Saturation field of competing exchange on a modulated body-centred cubic lattice, J = (0.4, −1, 1, 1)

Spins 1/2 sit on an infinite body-centred cubic lattice with a periodic pattern of couplings. Its 3D cell has six sites (A1 to A3, B1 to B3), and B1(0,1,0) is B1 shifted by (0,1,0) cells. Each cell's 24 bonds form four symmetry classes:
class 1, J₁ = 0.4: A1–B1(0,1,0), A1–B2, A2–B2(−1,−1,0), A2–B3, A3–B1, A3–B3(1,0,1) (making chains)
class 2, J₂ = −1: A1–B3, A1–B3(0,0,1), A2–B1, A2–B1(0,0,−1), A3–B2, A3–B2(0,0,1) (making chains)
class 3, J₃ = 1: A1–B1(−1,0,0), A1–B2(−1,−1,0), A2–B2(0,−1,0), A2–B3(1,0,0), A3–B1(0,1,0), A3–B3(1,1,1) (making chains)
class 4, J₄ = 1: A1–B1, A1–B2(−1,0,0), A2–B2, A2–B3(0,−1,0), A3–B1(1,1,0), A3–B3(0,0,1) (making chains)
H = Σ J Sᵢ·Sⱼ − h Σ Sᶻᵢ counts each bond once, with ħ = 1. Bound h*, the least h at which the fully polarized state is a ground state.

Bounds are rounded outwards (lower ones down, upper ones up). Gaps come from the printed bounds.

Let p₁, p₂, p₃, p₄ average the singlet projector Π = 1/4 − S·S by class, and n average ν = 1/2 − Sᶻ. A cell's energy exceeds the polarized state's by −2.4 p₁ + 6p₂ − 6p₃ − 6p₄ + 6hn. Since 0 ≤ Πᵢⱼ ≤ νᵢ + νⱼ, and the antiferromagnetic couplings sum to 4.8 at A1 and 4.8 at B1, h* ≤ 4.8.

Give a magnon, or one flipped spin, the amplitudes u = −1, 0, 1, 0, 1, −1 on A1, A2, A3, B1, B2, B3 in every cell. A bond's Π is then (Δu)²/2, and by class Σ(Δu)² is 4 × 1² + 2 × 2² = 12, 0, 4 × 1² + 2 × 2² = 12 and 4 × 1² + 2 × 2² = 12. So h* ≥ (0.4 × 12 + 12 + 12)/(2 × 4) = 18/5 = 3.6.

This optimized state lies below the polarized one for h under its entry, by interval arithmetic.
state | h* ≥
one magnon, with Bloch phases (0°, 0°, 73°) per cell | 3.814
A search for compact bound states of two, three or four magnons found none that beats one magnon.

Spread the coefficients of −2.4 p₁ + 6p₂ − 6p₃ − 6p₄ + 6hn over a cluster to make an operator W, perhaps with added terms whose weights cancel over equivalent places. If W ≥ 0, then summing its symmetry copies shows that no state lies below the polarized one, so h* ≤ h. Here is one of 12 clusters tried with tuned weights, the best trade-off of bound and simplicity in its size range:
I, a square with two of its 20 neighbours: A1, B2, A3, B1(0,1,0), A1(1,1,0), B1(1,1,0)
The table has the best h at which a search by Newton's method certified each, to 0.001, with the number of free weights in brackets.
cluster | sites | equal weights | tuned weights | added pair terms | added three-site terms | gap relative to 3.814 | seconds
I | 6 | 5.292 | 3.816 (8) | 3.816 (16) | 3.816 (28) | 0.052% | 0.5

At h = 3.82, number the sites of I from 1 to 6 and share out these weights evenly:
Π, class 1, total −2.4: −1.2 over 1–2; −1.2 over 1–4
Π, class 2, total 6: 6 over 2–3
Π, class 3, total −6: −3.6 over 2–5; −1.8 over 3–4; −0.6 over 4–5
Π, class 4, total −6: −3 over 3–6; −3 over 5–6
ν, A sites, total 11.46: 2.01 over 1; 3.43 over 3; 6.02 over 5
ν, B sites, total 11.46: 3.43 over 2; 3.01 over 4; 5.02 over 6
With 1 to 6 flipped spins, W's lowest levels are 0.0050, 0.19, 2.1, 6.3, 12, 23. Interval Cholesky factorization proves W ≥ 0.0050 outside the polarized state, where it vanishes, so h* ≤ 3.82. The table's 3.816 comes from a separate certificate at that h, with the weights tuned to seven decimals.

The best upper bound is the table's entry for I with tuned weights, whose certificate isn't printed. So 3.814 ≤ h* ≤ 3.816. The two sides are only 0.002 apart.